Hydrogen in a narrow cone: Temple and Lehmann bounds

In atomic units, H = −½∇² − 1/r acts in the 3D continuum region r < 3, cos θ > √(3/5), with ψ = 0 at r = 3 and ψ = 0 on the cone. Enclose E, the lowest level with the angular factor 5cos³θ − 3cos θ. Levels are counted within that sector.

Bounds, including intermediate ones, are rounded outwards (lower ones down, upper ones up). Gaps and percentages come from the printed numbers.

If E < ρ ≤ E₂, the second level, then (H − E)(H − ρ) ≥ 0. That gives Temple's E ≥ ⟨H⟩ − variance/(ρ − ⟨H⟩) whenever ⟨H⟩ < ρ. Removing the wall at r = 3 lowers every level, to the Coulomb level n = 3 + 2 = 5, so E₂ ≥ −1²/(2·5²) = −0.02000. A share 0.072 of the kinetic energy holds −1/r above its level n = 4, −0.03125/0.072. The other 0.928 sees the empty cavity, whose second level exceeds 6.028, so E₂ ≥ 0.928·6.028 − 0.03125/0.072 ≥ 5.159. The tangent 1/r ≤ (27/32)/r² + 8/27 turns the empty cavity's Bessel order 7/2 into 13/4. That function's second positive zero exceeds 10.09, so E₂ ≥ 10.09²/18 − 8/27 ≥ 5.359. Rounding down, take ρ = 5.3.

The angular factor is an eigenfunction of the angular Laplacian with eigenvalue −12. Put r = 3x and write the radial function as r³ f(x). On 0 < x < 1,
  Hf = [−x f″ − 8f′ − 6f]/(18x).
The measure is x⁸ dx, and f needs f(1) = 0. The first three basis functions are
  f₁ = 1 − x,  Hf₁ = (1/9)/x + 1/3
  f₂ = x − x²,  Hf₂ = −(4/9)/x + 2/3 + (1/3)x
  f₃ = x² − x³,  Hf₃ = −1 + (4/3)x + (1/3)x²
i, j | ⟨fᵢ, fⱼ⟩ | ⟨fᵢ, Hfⱼ⟩ | ⟨Hfᵢ, Hfⱼ⟩
1, 1 | 1/495 | 17/3240 | 53/2268
1, 2 | 1/660 | 19/4455 | 803/34020
2, 2 | 1/858 | 13/3564 | 2353/93555
1, 3 | 1/858 | 7/1980 | 2543/106920
2, 3 | 1/1092 | 9/2860 | 1403/53460
3, 3 | 1/1365 | 101/36036 | 542/19305

Alone, f₁ has ⟨H⟩ = 187/72 ≈ 2.60 and variance 4.822. Subtracting 4.822/2.7 ≈ 1.79 gives E ≥ 0.81.
The 2×2 secular equation 54ε² − 514ε + 871 = 0 has roots 2.2057 and 7.3129 (rounded up), so E ≤ 2.2057. Lehmann's vector, which maximizes the Temple bound, is near
  f = 11f₁ − 9f₂ = 11 − 20x + 9x²,
  Hf = (47/9)/x − 7/3 − 3x,
with ⟨H⟩ = 39793/18000 ≈ 2.2107 and variance 0.03641. Subtracting 0.03641/3.089 ≈ 0.0118 gives E ≥ 2.1989.
The 3×3 secular equation 648ε³ − 14703ε² + 82264ε − 116844 = 0 has roots 2.2047, 5.4340 and 15.052 (rounded up), so E ≤ 2.2047. Lehmann's vector is near
  f = 9f₁ − 12f₂ + 4f₃ = 9 − 21x + 16x² − 4x³,
  Hf = (19/3)/x − 9 + (4/3)x + (4/3)x²,
with ⟨H⟩ = 3163/1432 ≈ 2.20880 and variance 0.02308. Subtracting 0.02308/3.091 ≈ 0.00747 gives E ≥ 2.20133.

More polynomials close the gap, which is given relative to Δ = E₂ − E ≈ 3.20:
functions | Ritz upper | Temple with Ritz's vector | Lehmann lower | gap/Δ | seconds
1 | 2.6 | 0.8 | 0.8 | 0.56 | 0.003
2 | 2.2057 | 2.1761 | 2.1990 | 0.0021 | 0.003
3 | 2.2047 | 2.1947 | 2.2014 | 0.0010 | 0.003
4 | 2.203668 | 2.203321 | 2.203599 | 2.2e-5 | 0.004
6 | 2.20365534 | 2.20365460 | 2.20365511 | 7.2e-8 | 0.006

The lower bound that each floor gives, with three functions (the last is min Hψ/ψ for a polynomial with one node):
floor | ρ | Lehmann
free atom | −0.02 | no bound
shared kinetic energy | 5.159 | 2.20114
inverse-square tangent | 5.359 | 2.20164
local energy | 5.4 | 2.20179
At ρ = 5.3, raising the lower bound from 2.2014 to 2.20365511 closes 68% of the 3-function gap.

Local-energy bounds on the same level with ∂ψ/∂r = −σψ at r = 3:
σ | lower | upper
0 | 0.7306 | 0.7307
0.3 | 0.9423 | 0.9424
3 | 1.7377 | 1.7378
∞ (ψ = 0) | 2.2036 | 2.2037